Onsager's bound for 16 line charges in a round harmonic trap

16 classical line charges (or point vortices) move in a plane, each of charge q = 1. A pair at distance r has the energy −qq′ ln r, and the trap gives each particle ρ²/2, where ρ is its distance from the centre. Enclose the lowest energy E₀.

Bounds are rounded outwards (lower ones down, upper ones up). Gaps come from the printed bounds.

Onsager's idea is to smear each charge over a disc of radius a. By Newton's theorem that can only lower the repulsions, and it adds the self-energy q²(1/8 − ½ ln a). The result is a charged fluid, whose energy is convex in its density, so it can't lie below the fluid's equilibrium.

The fluid. A layer that encloses the charge y balances at ρ² = y, and adds (y/2)(1 − ln y) per unit charge, whose integral is y²(3/8 − ¼ ln y). Here y runs from 0 to 16, so ρ runs from 0 to 4 and the energy is −81.446.

Smearing also raises a particle's trap energy by (1/4)qa². The two costs are least at a² = q, when the disc has the fluid's density, and then total q²(3/8 − ½ ln a). So a = 1, and with the unrounded a each particle costs 0.375. Subtracting 6.000 gives E₀ ≥ −87.446.

The best of 300 numerical descents gives −87.446 ≤ E₀ ≤ −87.325. Its particles lie at these ρ:
fluid | crystal | 2a | median distance to the nearest particle
0.00–4.00 | 5 at 1.42, 11 at 3.10–3.22 | 2.00 | 1.74

Overlapping discs account for 14.7% of the gap (uncertified, from unrounded values): 24 pairs within 2.00, the closest at 1.67. The rest is the smeared crystal's energy above the fluid's. Relative to Σq² = 16, the gap is 0.76%. Other shapes, each at its best size, do no better:
smearing | lower bound | gap
hollow rings | −88.219 | 5.6%
Gaussian clouds | −87.755 | 2.7%